Bound states of a waveguide junction with four leads

· · ↑ · · · · ·
· · A B C · · ·
· D E F · · · ·
· · G H → · · ·
I J K · · · · ·
L · M N O P Q ·
R · S · · T U V
· · · · · ↓ · ↓

The lettered columns are 3, 3, 3, 2, 3, 3, 2 and 3 wide, and the rows, from the top, 3, 3, 2, 2, 3 and 3 high. Each arrow continues its row or column to infinity. With hard walls, bound the eigenvalues λₙ of −∇² below the continuum.

Bounds are rounded outwards (lower ones down, upper ones up). Gaps and binding energies come from the printed numbers.

The leads are 2 and 3 wide, so the continuum's edge is π²/9 = 1.096623. Hersch's method gives each shared border its own number p, and adds p∫ψ² over that border to the energy on one side and −p∫ψ² on the other, which changes nothing in total. Each piece then separates into intervals with these Robin coefficients at their ends (∞ at walls), and λ₁ is at least the lowest piece's level. The table gives each interval's two coefficients and its ground state, with rounded constants and coordinates measured within the piece, and adds up the exact levels, each rounded down.

piece | x ends: ground state | y ends: ground state | level ≥
A | (∞, 0.23): sin(0.639x) | (−0.24, 0.83): sinh(0.0399(3−y) + 0.048) | 0.408 − 0.002 = 0.406
B | (−0.23, 0.84): sin(0.281(2−x) + 0.32) | (0.08, ∞): sin(0.570(3−y)) | 0.078 + 0.324 = 0.402
C | (−0.84, ∞): sinh(0.828(3−x)) | (∞, ∞): sin(πy/3) | −0.687 + 1.096 = 0.409
D | (∞, −0.84): sinh(0.828x) | (∞, ∞): sin(πy/3) | −0.687 + 1.096 = 0.409
E | (0.84, 0.2): sin(0.481x + 0.52) | (0.37, 0.24): cos(0.416y − 0.73) | 0.231 + 0.173 = 0.404
F | (−0.2, ∞): sin(0.632(2−x)) | (0.12, −0.08): sin(0.0599y + 0.46) | 0.399 + 0.003 = 0.402
G | (∞, 0.44): sin(0.709x) | (0.57, −0.37): sinh(0.313y + 0.62) | 0.502 − 0.099 = 0.403
H | (−0.44, 1.44): sinh(0.284(2−x) + 0.20) | (∞, −0.12): sin(0.701y) | −0.081 + 0.490 = 0.409
I | (∞, −0.91): sinh(0.902x) | (0.83, ∞): sin(1.11(2−y)) | −0.814 + 1.225 = 0.411
J | (0.91, −1.43): cosh(1.43x + 0.75) | (∞, ∞): sin(πy/2) | −2.046 + 2.467 = 0.421
K | (1.43, ∞): sin(0.866(3−x)) | (0.49, −0.57): cosh(0.579y + 1.2) | 0.749 − 0.336 = 0.413
L | (∞, ∞): sin(πx/3) | (0.84, −0.83): sinh(0.830y + 2.6) | 1.096 − 0.689 = 0.407
M | (∞, 0.83): sin(0.793x) | (0.84, −0.49): sinh(0.474y + 0.64) | 0.628 − 0.226 = 0.402
N | (−0.83, 0.82): cosh(0.830(2−x) + 2.5) | (∞, ∞): sin(πy/3) | −0.690 + 1.096 = 0.406
O | (−0.82, 0.18): cosh(0.827(3−x) + 0.22) | (∞, ∞): sin(πy/3) | −0.685 + 1.096 = 0.411
P | (−0.18, 0.21): sinh(0.164(3−x) + 1.1) | (0.28, ∞): sin(0.658(3−y)) | −0.028 + 0.432 = 0.404
Q | (−0.21, ∞): sin(0.623(2−x)) | (−0.31, ∞): sin(0.152(3−y)) | 0.387 + 0.023 = 0.410
R | (∞, ∞): sin(πx/3) | (∞, −0.84): sinh(0.828y) | 1.096 − 0.687 = 0.409
S | (∞, ∞): sin(πx/3) | (∞, −0.84): sinh(0.828y) | 1.096 − 0.687 = 0.409
T | (∞, 0.3): sin(0.665x) | (0.83, −0.28): sinh(0.179y + 0.22) | 0.442 − 0.032 = 0.410
U | (−0.3, 0.53): sinh(0.195(2−x) + 0.39) | (∞, 0.31): sin(0.668y) | −0.039 + 0.446 = 0.407
V | (−0.53, ∞): sinh(0.471(3−x)) | (0.83, ∞): sin(0.793(3−y)) | −0.222 + 0.628 = 0.406

The leads at A, T and V, with p = −0.83, have π²/9 − 0.83² ≥ 0.407 and the lead at H, with p = −1.44, has π²/4 − 1.44² ≥ 0.393. So λ₁ ≥ 0.393.

Cutting off a lead 1.5 widths down with a Robin wall of coefficient κ leaves a tail that costs at least its threshold minus κ². So λₙ is at least the smaller of that and the cut region's n-th level, which finite elements bound by Lehmann–Goerisch. The same functions, with tails that decay at the rate κ, give upper bounds. Binding is the edge minus the upper bound.

n | widest lead's κ | lower | upper | binding/edge | gap/binding
1 | 0.8086 | 0.442589 | 0.442599 | 59.6% | 0.0015%
2 | 0.7392 | 0.550015 | 0.550023 | 49.8% | 0.0015%
3 | 0.5608 | 0.781994 | 0.782035 | 28.7% | 0.013%
4 | 0.4639 | 0.881269 | 0.881306 | 19.6% | 0.017%
5 | 0.2903 | 1.01225 | 1.01231 | 7.69% | 0.071%
6 | 0.001524 | 1.096610 | 1.096621 | 0.00018% | 550%

Neumann cuts at the arrows' tails (Robin ones in narrower leads) leave level 7 at or above 1.170, so exactly six levels lie below the edge. The maps give the trial probabilities in percent (uncertified), with the sign of ψ, or ± where both signs matter.

n = 1, with under 1% in the leads:
 ·  · 18  9 <1  ·  ·  ·
 ·  2 44 15  ·  ·  ·  ·
 ·  ·  8  3  ·  ·  ·  ·
<1 <1  1  ·  ·  ·  ·  ·
<1  · <1 <1 <1 <1 <1  ·
<1  · <1  ·  · <1 <1 <1

n = 2, with 2% in the leads:
  ·   ·  <1  <1  <1   ·   ·   ·
  ·  <1  <1  <1   ·   ·   ·   ·
  ·   ·  <1  <1   ·   ·   ·   ·
 <1  <1  <1   ·   ·   ·   ·   ·
 <1   ·  <1  <1  +1 +30 +11   ·
 <1   ·  <1   ·   · +35 +19  +2

n = 3, with 3% in the leads:
  ·   · +23 +14  +2   ·   ·   ·
  ·  <1 ±11  ±4   ·   ·   ·   ·
  ·   · −19  −5   ·   ·   ·   ·
 <1  <1  −9   ·   ·   ·   ·   ·
 <1   ·  −8  −1  <1  <1  <1   ·
 <1   ·  −1   ·   ·  <1  <1  <1

n = 4, with 1% in the leads:
  ·   ·  +5  +4  +1   ·   ·   ·
  ·  −1  −4  ±1   ·   ·   ·   ·
  ·   ·  ±1  −1   ·   ·   ·   ·
 <1  <1  +9   ·   ·   ·   ·   ·
 <1   · +51 +13  +2  <1  <1   ·
 <1   ·  +6   ·   ·  <1  <1  <1

n = 5, with 21% in the leads:
  ·   ·  <1  <1  <1   ·   ·   ·
  ·  <1  <1  <1   ·   ·   ·   ·
  ·   ·  <1  <1   ·   ·   ·   ·
 <1  <1  <1   ·   ·   ·   ·   ·
 <1   ·  <1  <1  −6 −18  ±1   ·
 <1   ·  <1   ·   ·  ±3 +15 +36

n = 6, with 99% in the leads:
 ·  · <1 <1 <1  ·  ·  ·
 · <1 <1 <1  ·  ·  ·  ·
 ·  · <1 <1  ·  ·  ·  ·
<1 <1 <1  ·  ·  ·  ·  ·
<1  · <1 <1 <1 <1 <1  ·
<1  · <1  ·  · +1 <1 <1